17 free fermions in a floor plan of twelve rectangles

· · · · · A B ·
· C D E F G H I
J K · L · · · ·

The lettered columns are 2, 3, 1, 2, 2, 3, 1 and 1 wide, and the rows, from the top, 1, 2 and 1 high. Spinless fermions fill the lowest 17 levels λₙ of the continuum −∇² in their union, which has hard walls. Bound each level and the total energy. How evenly do they spread?

Bounds are rounded outwards (lower ones down, upper ones up). Gaps and percentages come from the printed bounds.

With area 37, the Li–Yau bound on the sum is 2π×17²/37 ≥ 49.07. Cutting the region into rectangles, and freeing each side that isn't entirely wall, lowers every level. A rectangle's levels are π² times the sum of (half-waves/length)² along x and y:

piece | size | hard on | levels/π²
ABGH | 4×3 | bottom, top | 0 + (1/3)² = 1/9; (1/4)² + (1/3)² = 25/144; (1/2)² + (1/3)² = 13/36; 0 + (2/3)² = 4/9; (1/4)² + (2/3)² = 73/144; too high: (3/4)² + (1/3)² = 97/144
CDE | 6×2 | left, top | (1/12)² + (1/4)² = 5/72; (1/4)² + (1/4)² = 1/8; (5/12)² + (1/4)² = 17/72; (7/12)² + (1/4)² = 29/72; (1/12)² + (3/4)² = 41/72; (1/4)² + (3/4)² = 5/8; (3/4)² + (1/4)² = 5/8; too high: (5/12)² + (3/4)² = 53/72
F | 2×2 | bottom, top | 0 + (1/2)² = 1/4; (1/2)² + (1/2)² = 1/2; too high: 0 + 1 = 1
I | 1×2 | right, bottom, top | (1/2)² + (1/2)² = 1/2; too high: (1/2)² + 1 = 5/4
J | 2×1 | left, bottom, top | too high: (1/4)² + 1 = 17/16
K | 3×1 | right, bottom | (1/6)² + (1/2)² = 5/18; (1/2)² + (1/2)² = 1/2; too high: (5/6)² + (1/2)² = 17/18
L | 2×1 | left, right, bottom | (1/2)² + (1/2)² = 1/2; too high: 1 + (1/2)² = 5/4

Hard partitions raise every level:

piece | size | levels/π²
ABGH | 4×3 | (1/4)² + (1/3)² = 25/144; (1/2)² + (1/3)² = 13/36; (1/4)² + (2/3)² = 73/144; (3/4)² + (1/3)² = 97/144; (1/2)² + (2/3)² = 25/36; (3/4)² + (2/3)² = 145/144; (1/4)² + 1 = 17/16; 1 + (1/3)² = 10/9; too high: (1/2)² + 1 = 5/4
CK | 3×3 | (1/3)² + (1/3)² = 2/9; (1/3)² + (2/3)² = 5/9; (2/3)² + (1/3)² = 5/9; (2/3)² + (2/3)² = 8/9; (1/3)² + 1 = 10/9; 1 + (1/3)² = 10/9; too high: (2/3)² + 1 = 13/9
DEF | 5×2 | (1/5)² + (1/2)² = 29/100; (2/5)² + (1/2)² = 41/100; (3/5)² + (1/2)² = 61/100; (4/5)² + (1/2)² = 89/100; (1/5)² + 1 = 26/25; too high: (2/5)² + 1 = 29/25
I | 1×2 | too high: 1 + (1/2)² = 5/4
J, L | 2×1 | too high: (1/2)² + 1 = 5/4

Crouzeix–Raviart levels μₙ on triangles of diameter at most h give 1/λₙ ≤ 1/μₙ + (0.1893h)² (Liu). This proves λ₂₃ ≥ 10.7, which lets the Lehmann–Goerisch method turn 22 piecewise polynomial Ritz functions into lower bounds. Level by level, there are four lower bounds and two upper ones:

n | ≥ cut | ≥ enclosing 15×4 box | ≥ Liu | ≥ Lehmann | ≤ Ritz | ≤ partitioned
1 | 0.685 | 0.660 | 1.509 | 1.5187 | 1.5188 | 1.714
2 | 1.096 | 0.792 | 1.834 | 1.8519 | 1.8520 | 2.194
3 | 1.233 | 1.011 | 2.149 | 2.1724 | 2.1726 | 2.863
4 | 1.713 | 1.318 | 2.589 | 2.6175 | 2.6176 | 3.565
5 | 2.330 | 1.713 | 3.289 | 3.3230 | 3.3231 | 4.047
6 | 2.467 | 2.195 | 3.754 | 3.7983 | 3.7984 | 5.004
7 | 2.741 | 2.511 | 4.432 | 4.4875 | 4.4877 | 5.484
8 | 3.564 | 2.642 | 4.990 | 5.0639 | 5.0640 | 5.484
9 | 3.975 | 2.766 | 5.188 | 5.2654 | 5.2655 | 6.021
10 | 4.386 | 2.862 | 5.312 | 5.3937 | 5.3938 | 6.649
11 | 4.934 | 3.169 | 5.574 | 5.6551 | 5.6552 | 6.854
12 | 4.934 | 3.424 | 6.328 | 6.4297 | 6.4299 | 8.773
13 | 4.934 | 3.564 | 6.811 | 6.9427 | 6.9430 | 8.784
14 | 4.934 | 4.046 | 7.250 | 7.3964 | 7.3971 | 9.939
15 | 5.003 | 4.169 | 7.860 | 8.0222 | 8.0232 | 10.265
16 | 5.620 | 4.616 | 8.477 | 8.6698 | 8.6725 | 10.487
17 | 6.168 | 5.003 | 9.252 | 9.5065 | 9.5131 | 10.967

Below, bracketing sums the cut and partitioned columns, and the finer Liu row and the last row sum theirs. The other rows are separate runs. Rows with a polynomial degree use Lehmann–Goerisch and Ritz, on meshes that are plain or graded towards the re-entrant corners. Liu's totals are compared with the last upper bound.

method | size | total ≥ | total ≤ | gap/upper | time
bracketing | 7 and 6 pieces | 60 | 110 | 45% | –
Liu, h = 0.90 | 432 edges | 70.15 | – | 20% | 60 ms
Liu, h = 0.23 | 7344 edges | 86.59 | – | 1.7% | 0.8 s
degree 2 | 121 functions | no bound, as Ritz value 22 is 12.37 | 95.40 | – | 7 ms
degree 3 | 298 functions | no bound, as Ritz value 22 is 10.77 | 88.95 | – | 10 ms
degree 3, graded | 928 functions | 77.8 | 88.7 | 12% | 60 ms
degree 5, graded | 4466 functions | 88.114 | 88.128 | 0.016% | 0.4 s

A uniform gas would have 0.459 particles per unit area. The trial determinant has these densities, uncertified and rounded one by one:

   ·    ·    ·    ·    · 0.41 0.31    ·
   · 0.56 0.47 0.57 0.45 0.59 0.58 0.30
0.03 0.42    · 0.27    ·    ·    ·    ·